Casimir bounds for Mn₁₁ as a ring of 10 with one edge capped

Sites 1, 2, 5, 6, 7, 8, 11 are Mn³⁺ (s = 2); sites 3, 4, 9, 10 are Mn⁴⁺ (s = 3/2). H = Σ J Sᵢ·Sⱼ over 12 bonds (model values, cm⁻¹):
J = 30 on 1–10, 2–3
J = 20 on 1–2, 5–6, 7–8
J = −10 on 3–4, 4–5, 8–9, 9–10
J = 6 on 1–11, 2–11, 6–7
Bound E₀, the lowest of its 2.0×10⁷ energies, by splitting H into solvable pieces.

Bounds are rounded outwards (lower ones down, upper ones up). Gaps, the slack and its shares come from the printed numbers.

If H is a sum of pieces, E₀ is at least the sum of their lowest eigenvalues. S(A) sums the spins on the sites A, so S(A)² = Σ s(s+1) + 2Σ Sᵢ·Sⱼ. Two such spins of sizes a and b, coupled to c (written a ⊗ b → c), have S(A)·S(B) = [c(c+1) − a(a+1) − b(b+1)]/2. Images are under (1 2)(3 10)(4 9)(5 8)(6 7).

Minimizing each bond, E₀ ≥ −3×20×2×(2 + 1) − 2×30×(3/2)×(2 + 1) − 3×6×2×(2 + 1) − 2×10×(3/2)×(3/2) − 2×10×(3/2)×2 = −843. That would need S₁·S(2,10,11) = −2×6 − 4.5 = −16.5, below its minimum −13.

A star is a site with some of its neighbours. A linear program shares the couplings among stars:
  6 S₁·S(2,10,11) ≥ −6×2×(11/2 + 1) = −78; likewise S₂·S(1,3,11)
  4 S₁·S(2,10) ≥ −4×2×(7/2 + 1) = −36; likewise S₂·S(1,3)
  3 S₆·S(5,7) ≥ −3×2×(4 + 1) = −30; likewise S₇·S(6,8)
  20 S₁·S₁₀ ≥ −20×(3/2)×(2 + 1) = −90; likewise S₂·S₃
  −10 S₃·S₄ ≥ −10×(3/2)×(3/2) = −22.5; likewise S₉·S₁₀
  −10 S₄·S₅ ≥ −10×(3/2)×2 = −30; likewise S₈·S₉
  17 S₅·S₆ ≥ −17×2×(2 + 1) = −102; likewise S₇·S₈
Pairs in several pieces get their full J: 2×6 + 2×4 = 20 on 1–2; 20 + 6 + 4 = 30 on 1–10; 17 + 3 = 20 on 5–6; 2×3 = 6 on 6–7 (and pairs equivalent by symmetry). So E₀ ≥ −2×78 − 2×36 − 2×30 − 2×90 − 2×22.5 − 2×30 − 2×102 = −777. No weights do better: ⟨Sᵢ·Sⱼ⟩ = −4.5 on 1–2, 1–10, 2–3; −4 on 1–11, 2–11, 6–7; 2.25 on 3–4, 9–10; 3 on 4–5, 8–9; −6 on 5–6, 7–8 obeys all such inequalities at this energy. But it makes S(1,2,11)² = 18 + 2×(−4.5 − 2×4) = −7, below its minimum 0.

Adding triangles:
  7 S₁·S(2,10) ≥ −7×2×(7/2 + 1) = −63; likewise S₂·S(1,3)
  3 S(1,2,11)² ≥ 0
  3 S₆·S(5,7) ≥ −3×2×(4 + 1) = −30; likewise S₇·S(6,8)
  23 S₁·S₁₀ ≥ −23×(3/2)×(2 + 1) = −103.5; likewise S₂·S₃
  −10 S₃·S₄ ≥ −10×(3/2)×(3/2) = −22.5; likewise S₉·S₁₀
  −10 S₄·S₅ ≥ −10×(3/2)×2 = −30; likewise S₈·S₉
  17 S₅·S₆ ≥ −17×2×(2 + 1) = −102; likewise S₇·S₈
Pairs in several pieces get their full J: 2×7 + 6 = 20 on 1–2; 23 + 7 = 30 on 1–10; 17 + 3 = 20 on 5–6; 2×3 = 6 on 6–7 (and pairs equivalent by symmetry). Subtract the squares' s(s+1) terms, 9×6 = 54. So E₀ ≥ −2×63 − 2×30 − 2×103.5 − 2×22.5 − 2×30 − 2×102 − 54 = −756.

Any state's mean energy bounds E₀ from above. A collinear state with 2, 6, 8, 9, 10 down frustrates 1–11 and gives −2×90 − 3×80 − 2×30 − 2×24 − 2×22.5 + 24 = −549. In a coupled state Sᵢ acts as gᵢS(A) (projection theorem), with g = 1 at first. Joining A to B adds the energy K times the product S(A)·S(B), where K = Σ J gᵢgⱼ over the bonds between them:
  Align S(2,11) to 4: g = 1/2, inner bonds 6×4 = 24.
  S(2,11) with S₃, 4 ⊗ 3/2 → 5/2: product (8.75 − 20 − 3.75)/2 = −7.5, K = 30×(1/2) = 15, energy −112.5; g scales by (20 − 7.5)/8.75 = 10/7 and −3/7.
  S(2,3,11) with S₁₀, 5/2 ⊗ 3/2 → 4: product (20 − 8.75 − 3.75)/2 = 3.75, K = 0, energy 0; g scales by (8.75 + 3.75)/20 = 5/8 and 3/8.
  S₁ with S(2,3,10,11), 2 ⊗ 4 → 2: product (6 − 6 − 20)/2 = −10, K = 20×(25/56) + 30×(3/8) + 6×(25/56) = 160/7, energy −1600/7; g scales by (6 − 10)/6 = −2/3 and 5/3.
  S(1,2,3,10,11) with S₉, 2 ⊗ 3/2 → 7/2: product (15.75 − 6 − 3.75)/2 = 3, K = −10×(5/8) = −6.25, energy −18.75; g scales by (6 + 3)/15.75 = 4/7 and 3/7.
  S(1,2,3,9,10,11) with S₄, 7/2 ⊗ 3/2 → 2: product (6 − 15.75 − 3.75)/2 = −6.75, K = −10×(−25/98) = 125/49, energy −3375/196; g scales by (15.75 − 6.75)/6 = 3/2 and −1/2.
  S(1,2,3,4,9,10,11) with S₆, 2 ⊗ 2 → 4: product (20 − 6 − 6)/2 = 4, K = 0, energy 0; g scales by 1/2 and 1/2.
  S(1,2,3,4,6,9,10,11) with S₅, 4 ⊗ 2 → 2: product (6 − 20 − 6)/2 = −10, K = −10×(−1/4) + 20×(1/2) = 12.5, energy −125; g scales by (20 − 10)/6 = 5/3 and −2/3.
  S(1…6,9,10,11) with S₈, 2 ⊗ 2 → 4: product (20 − 6 − 6)/2 = 4, K = −10×(15/28) = −75/14, energy −150/7; g scales by 1/2 and 1/2.
  S(1…6,8,9,10,11) with S₇, 4 ⊗ 2 → 2: product (6 − 20 − 6)/2 = −10, K = 6×(5/12) + 20×(1/2) = 12.5, energy −125.
So E₀ ≤ 24 − 112.5 − 1600/7 − 18.75 − 3375/196 − 2×125 − 150/7 = −30599/49, with S = 2.

method | certified E₀ | relative gap to −671.39
12 bonds | ≥ −843.00 | 26%
+ 17 stars | ≥ −777.00 | 16%
+ 1 triangle | ≥ −756.00 | 13%
+ mixtures of S(A)², S(B)², S(A)·S(B) on pairs, ≤ 6 connected sites, stars or bicliques (0.3 s) | ≥ −749.69 | 12%
SDP, ⟨O†O⟩ ≥ 0 for O linear in the spins (30 moments, <0.1 s) | ≥ −855.60 | 27%
SDP, O quadratic (820 moments, 0.8 s) | ≥ −675.93 | 0.68%
collinear | ≤ −549.00 | 18%
coupled | ≤ −624.46 | 7.0%
matrix-product state (80 multiplets kept, S = 2, 2 s) | ≤ −671.39 | 0

Uncertified ⟨Sᵢ·Sⱼ⟩, averaged over images, in the matrix-product state (coupled state in brackets): −4.32 (−4.46) on 1–2, −4.11 (−3.75) on 1–10, −0.56 (−0.23) on 1–11, 1.87 (1.80) on 3–4, 2.68 (2.32) on 4–5, −5.48 (−5.00) on 5–6, −3.52 (−4.17) on 6–7. The last split's slack, −671.39 + 756 = 84.61, divides among its pieces by how far their means in that state (from unrounded correlations) exceed their minima:
piece | mean | minimum | share with images
3 S(1,2,11)² | 21.3 | 0 | 25%
23 S₁·S₁₀ | −94.6 | −103.5 | 21%
17 S₅·S₆ | −93.2 | −102 | 21%
7 S₁·S(2,10) | −59.1 | −63 | 9%
−10 S₃·S₄ | −18.7 | −22.5 | 9%
−10 S₄·S₅ | −26.8 | −30 | 8%
3 S₆·S(5,7) | −27.0 | −30 | 7%